Keeping one direction of a positive remainder for a linear rotor in an axial field

A linear rotor has H = L² + V with V = −6 cos θ + 4 cos²θ, in units of its rotational constant. E₀ is its lowest energy. Compare V with a solvable potential, then improve that bound by the Cauchy–Schwarz inequality.

Bounds are rounded outwards (lower ones down, upper ones up). Percentages come from the rounded numbers as printed.

The ground state has no node, so work among functions of θ alone. Here ∇²ψ = ψ″ + ψ′ cot θ, with weight sin θ. With c = cos θ ∈ [−1, 1], V = 4c² − 6c.

Without V, H₀ has the levels n(n + 1), with φ = 1 at energy e₀ = 0 and a gap Δ = 2 above it. The remainder P = V + 9/4 is nonnegative,
  V + 9/4 = 4c² − 6c + 9/4 = 4(c − 3/4)² ≥ 0
and dropping it gives E₀ ≥ −9/4.

Keep instead P ≥ |Pφ⟩⟨Pφ|/⟨P⟩ and H₀ ≥ e₀ + Δ(1 − |φ⟩⟨φ|). Their sum exceeds e₀ by at least the lower eigenvalue δ of a 2 × 2 matrix on the span of φ and Pφ, with trace Δ + ⟨P²⟩/⟨P⟩ and determinant Δ⟨P⟩. Averaging over the normalized measure, ⟨cⁿ⁺²⟩/⟨cⁿ⟩ = (n + 1)/(n + 3) and odd moments vanish, so ⟨c²⟩ = 1/3 and ⟨c⁴⟩ = 1/5. Then
  ⟨P⟩ = ⟨4c² − 6c + 9/4⟩ = 4/3 + 9/4 = 43/12
  ⟨P²⟩ = ⟨16c⁴ − 48c³ + 54c² − 27c + 81/16⟩ = 16/5 + 18 + 81/16 = 2101/80
  trace = 2 + (2101/80)/(43/12) = 8023/860 and determinant = 43/6
so E₀ ≥ −9/4 + δ = −9/4 + 8023/1720 − √((8023/1720)² − 43/6) > −1.41. From above, φ itself gives E₀ ≤ −9/4 + 43/12 = 4/3 < 1.34.

Take ψ = 1 + 2c + c², so that ψ′ = (−2c − 2) sin θ. With ⟨c⁶⟩ = 1/7 as well,
  norm = ⟨c⁴ + 4c³ + 6c² + 4c + 1⟩ = 1/5 + 2 + 1 = 16/5
  kinetic = ⟨−4c⁴ − 8c³ + 8c + 4⟩ = −4/5 + 4 = 16/5
  potential = ⟨4c⁶ + 10c⁵ − 20c³ − 20c² − 6c⟩ = 4/7 − 20/3 = −128/21
and E₀ ≤ (16/5 − 128/21)/(16/5) = −19/21 < −0.90.

So −1.41 ≤ E₀ ≤ −0.90, a gap of 40% of the zero-point energy (1.26). Numerically (uncertified) E₀ ≈ −0.992. On the same scale the lower bounds −2.25 and −1.41 miss it by 100% and 33%, and the upper bounds 1.34 and −0.90 by 185% and 7.3%. The projection recovers 67% of what dropping P lost. Temple's inequality can't use this φ and this gap, because ⟨P⟩ ≥ Δ.